Lowest energy at 2 flux quanta per cell in a square lattice with plane group p4

A spinless charge in the infinite plane has H = (−i∇ − A)² + V, with

V = −0.6 C₁ − 0.3 C₂ + 0.2 C₃
C₁ = cos x cos y
C₂ = cos 2x + cos 2y
C₃ = cos(2x − y) + cos(x + 2y)

Lengths are in units of a/2π and energies of (2πħ/a)²/2m, for a square of side a. Reciprocal vectors G = (h, j) have integer entries, and |G|² = h² + j². The field B = curl A is uniform, and B times the cell's area is 2π × 2. Bound the bottom E₀ of the spectrum.

Bounds are rounded outwards (lower ones down, upper ones up) unless marked ≈, and the factors exp(−X/2) and √(1 − exp(−X)) below are rounded up. Percentages come from the printed numbers.

The cell's area is 4π², so B ≈ 0.3183099, and without V the Landau levels are (2n + 1)B. Term by term, V ≥ v = −(0.6×1 + 0.3×2 + 0.2×2) = −1.6. Hence E₀ ≥ B + v ≥ −1.282. By the diamagnetic inequality, E₀ is also at least its value with no field, which plane waves put above −0.093. To mix the two, let K = (−i∇ − A)² ≥ B and write H = 0.3K + (0.7K + V). The bracket is at least the bottom of −0.7∇² + V, which plane waves put above −0.150. So E₀ ≥ 0.3B − 0.150 ≥ −0.055, better than either.

Let P project on the lowest Landau level. It turns a wave exp(iG·r) into exp(−X/2) times a unitary, with X = |G|²/2B. These are the waves of V and V²:

wave | G² | sum of coefficients' sizes ≤ | X | exp(−X/2) ≤
C₁ | 2 | 1 | 3.142 | 0.208
C₂ | 4 | 2 | 6.28 | 0.044
C₃ | 5 | 2 | 7.85 | 0.020
C₄ = cos x + cos y | 1 | 2 | 1.571 | 0.456
C₅ = cos(2x + y) + cos(x − 2y) | 5 | 2 | 7.85 | 0.020
C₆ = cos 2x cos 2y | 8 | 1 | 12.6 | 0.002
C₇ = cos 3x + cos 3y | 9 | 2 | 14.1 | 0.001
C₈ = cos(3x + y) + cos(x − 3y) | 10 | 2 | 15.7 | 0.001
C₉ = cos(3x − y) + cos(x + 3y) | 10 | 2 | 15.7 | 0.001
C₁₀ = cos(3x + 2y) + cos(2x − 3y) | 13 | 2 | 20.4 | 0.001
C₁₁ = cos(3x − 2y) + cos(2x + 3y) | 13 | 2 | 20.4 | 0.001
C₁₂ = cos 4x + cos 4y | 16 | 2 | 25.1 | 0.001
C₁₃ = cos(4x − y) + cos(x + 4y) | 17 | 2 | 26.7 | 0.001
C₁₄ = cos(4x − 2y) + cos(2x + 4y) | 20 | 2 | 31.4 | 0.001

So ‖PVP‖ ≤ 0.6×0.208 + 0.6×0.044 + 0.4×0.02 = 0.1592. Each wave leaks out of the level with amplitude √(1 − exp(−X)), so the squared coupling to higher levels is at most (0.6×0.979 + 0.6×1 + 0.4×1)² ≤ 2.520. It's also at most ‖PV²P‖, and
V² = 0.22 + 0.36 C₁ + 0.09 C₂ − 0.12 C₄ − 0.12 C₅ + 0.27 C₆ − 0.06 C₇ + 0.13 C₈ + 0.09 C₉ − 0.06 C₁₀ − 0.06 C₁₁ + 0.045 C₁₂ − 0.06 C₁₃ + 0.02 C₁₄
makes that at most 0.22 + 0.36×0.208 + 0.18×0.044 + 0.24×0.456 + 0.24×0.02 + 0.27×0.002 + 0.12×0.001 + 0.26×0.001 + 0.18×0.001 + 0.12×0.001 + 0.12×0.001 + 0.09×0.001 + 0.12×0.001 + 0.04×0.001 ≤ 0.419. The two blocks of H are at least B − 0.1592 ≥ 0.1591 and 3B + v ≥ −0.6451. The 2×2 matrix with that diagonal and squared coupling 0.419 gives E₀ ≥ −1.006, which is no improvement. From above, the level's Gaussian state damps each wave by exp(−X). Centred at (1, 1)π, where C₁ ≈ 1.00, C₂ ≈ 2.00 and C₃ ≈ −2.00, it gives E₀ ≤ 0.292.

The unitaries for (1, 0) and (0, 1) commute up to exp(±2πi × 1/2), so they reduce to 2×2 clock and shift matrices, times phases exp(iθ₁) and exp(iθ₂). Now let P keep N levels. At each θ, Ritz's method gives an upper bound. Any E < (2N + 1)B + v is a lower one if no eigenvalue falls below it on subtracting [PV²P − (PVP)²]/[(2N + 1)B + v − E] (Schur). The best state's energy is stationary in θ, so a grid of half-spacing δ misses it by at most ½Σ|V(G)|(|h| + |j|)²δ² ≈ 4.20δ², an allowance that the lower bounds include.

N | (2N + 1)B + v | E₀ ≥ | E₀ ≤ | width/(B − E₀) | allowance for θ | time
1 | −0.65 | −0.930 | 0.220 | 545% | 0.032 | 0.2 s
2 | −0.01 | −0.505 | 0.219 | 343% | 0.0036 | 1.6 s
4 | 1.26 | −0.034 | 0.194 | 108% | 0.0036 | 1.9 s
8 | 3.81 | 0.096 | 0.122 | 12% | 0.00039 | 3.4 s
32 | 19.09 | 0.107071 | 0.107122 | 0.024% | 4.4×10⁻⁵ | 14 s

So 0.107071 ≤ E₀ ≤ 0.107122, and the lattice lowers the energy by between 0.211187 and 0.211239. The table's percentages take B − E₀ as 0.211187. At other fields:

flux quanta | B | E₀ | B − E₀
0 | 0 | [−0.093, −0.092] | [0.092, 0.093]
1 | 0.1592 | [0.008, 0.027] | [0.132, 0.152]
2 | 0.3183099 | [0.107071, 0.107122] | [0.211187, 0.211239]
4 | 0.6366 | [0.294, 0.296] | [0.340, 0.343]